Free energy of a mixed-spin Heisenberg cluster on a sawtooth ring of 3 triangles

Quantum spins a, c, e of size 2 and b, d, f of size 1/2 have H = ΣJ S·S′ = a·b + a·f + b·c + c·d + d·e + e·f − 2 (a·c + a·e + c·e). With ħ and Boltzmann's constant 1, bound F = −T ln Z at T = 10.

Bounds are rounded outwards (lower ones down, upper ones up), and the gaps between them come from the printed numbers.

There are 5³ × 2³ = 1000 states. With X = S(S + 1) = 6 and 3/4, the means mₙ of Hⁿ over them are m₁ = 0, m₂ = ΣJ²XX′/3 = (6×(3/4)×6 + 3×4×6²)/3 = 153 and, with four triangles, abc, ace, aef and cde, m₃ = (2/3)ΣΠ(JX) − ΣJ³XX′/6 = (2/3)(−3×54 − 1728) − (−837)/6 = −2241/2. Exact integer traces give the next ones as 287838/5, −1909395/2, 647170677/20, −5931115533/8.

Adding angular momenta, b·(a + c) ≥ −5/2, −2 c·(a + e) ≥ −16, −2 a·e ≥ −8, f·(a + e) ≥ −5/2 and d·(c + e) ≥ −5/2, so H ≥ −63/2. Likewise b·(a + c) ≤ 2, −2 (a·c + a·e + c·e) ≤ 18, f·(a + e) ≤ 2 and d·(c + e) ≤ 2, so H ≤ 24.

Z/1000 is the mean over the spectrum of φ(x) = exp(−(1/10)x), whose derivatives alternate in sign. A Gauss, Radau or Lobatto rule replaces the spectrum by a few weighted nodes with the same first K moments. It fixes none, one or both of those two ends as nodes, and the others are the roots of an orthogonal polynomial. By Hermite's remainder it overestimates Z if it has a node at −63/2, and otherwise underestimates it.
K = 2: Radau gives (68/509) φ(−63/2) + (441/509) φ(34/7) ≈ 3.1176 + 0.5331, so F ≥ −82.027.
   Radau gives (64/81) φ(−51/8) + (17/81) φ(24) ≈ 1.4947 + 0.0190, so F ≤ −73.223.
K = 3: Lobatto gives 0.087025 φ(−63/2) + 0.797267 φ(−3/67) + 0.1157 φ(24) ≈ 2.03082 + 0.80084 + 0.01050, so F ≥ −79.524.
   Gauss, from the roots of 34x² + 249x − 5202, gives 0.358071 φ(−16.5617) + 0.6419 φ(9.238) ≈ 1.8760 + 0.2548, so F ≤ −76.642.
K = 4: Radau, from the roots of 45980x² − 66971x − 5074078, gives 0.045966 φ(−63/2) + 0.4413 φ(−9.802) + 0.51278 φ(11.26) ≈ 1.073 + 1.176 + 0.166, so F ≥ −77.895.
   Radau, from the roots of 67860x² + 958354x − 7441287, gives 0.25973 φ(−19.691) + 0.6864 φ(5.569) + 0.05382 φ(24) ≈ 1.861 + 0.393 + 0.005, so F ≤ −77.226.
K = 5: Lobatto, from the roots of x² + 4.829556x − 110.0726, gives 0.034845 φ(−63/2) + 0.345205 φ(−13.1806) + 0.5899 φ(8.351) + 0.03006 φ(24) ≈ 0.8131 + 1.2897 + 0.2559 + 0.0027, so F ≥ −77.671.
   Gauss, from the roots of x³ + 13.9355x² − 274.202x − 1011.64, gives 0.14696 φ(−23.703) + 0.46837 φ(−3.2729) + 0.3847 φ(13.04) ≈ 1.5726 + 0.6497 + 0.1044, so F ≤ −77.522.
K = 6: Radau, from the roots of x³ + 3.40376x² − 258.862x + 150.587, gives 0.022946 φ(−63/2) + 0.211292 φ(−18.1354) + 0.46297 φ(0.58704) + 0.302792 φ(14.1446) ≈ 0.53547 + 1.29567 + 0.43657 + 0.07360, so F ≥ −77.585.
   Radau, from the roots of x³ + 21.05958x² − 173.5920x − 1792.834, gives 0.1137908 φ(−25.12848) + 0.3941 φ(−6.654) + 0.476659 φ(10.7227) + 0.01544 φ(24) ≈ 1.40418 + 0.76663 + 0.16313 + 0.00140, so F ≤ −77.559.

Twenty traces took 0.4 s. Gaps are relative to −T ln 1000 − F, which is 8.50 at the last row's midpoint.
K | F ≥ | F ≤ | gap
6 | −77.585 | −77.559 | 0.31%
7 | −77.5758 | −77.5715 | 0.051%
8 | −77.57334 | −77.57274 | 0.0071%
9 | −77.573142 | −77.573065 | 0.00091%
10 | −77.5731014 | −77.5730921 | 0.00011%
11 | −77.57309866 | −77.57309770 | 1.1×10⁻⁵%
For the lower bound at K = 6, the bond-by-bond floor −33 gives −77.588, and the floor −31.14 from a certified diagonalization gives −77.584.

The susceptibility has χT = tr M²e^(−H/T)/Z, with M = ΣSᶻ. The same rules bound that trace, on the spectrum weighted by M², and it is divided by the opposite bound on Z. The mean of M² over all states is ΣX/3 = 27/4, that of M²H is (2/9)ΣJXX′ = −42, and higher powers of H give 5133/4, −856053/40, 5786343/10, −519833283/40. With K = 12:
T | F ≥ | F ≤ | χT ≥ | χT ≤
40 | −278.329 | −278.328 | 7.860 | 7.861
20 | −142.343 | −142.342 | 8.997 | 8.998
10 | −77.574 | −77.573 | 10.760 | 10.761
5 | −49.488 | −49.487 | 11.530 | 11.531
5/2 | −38.36 | −38.33 | 10.11 | 10.24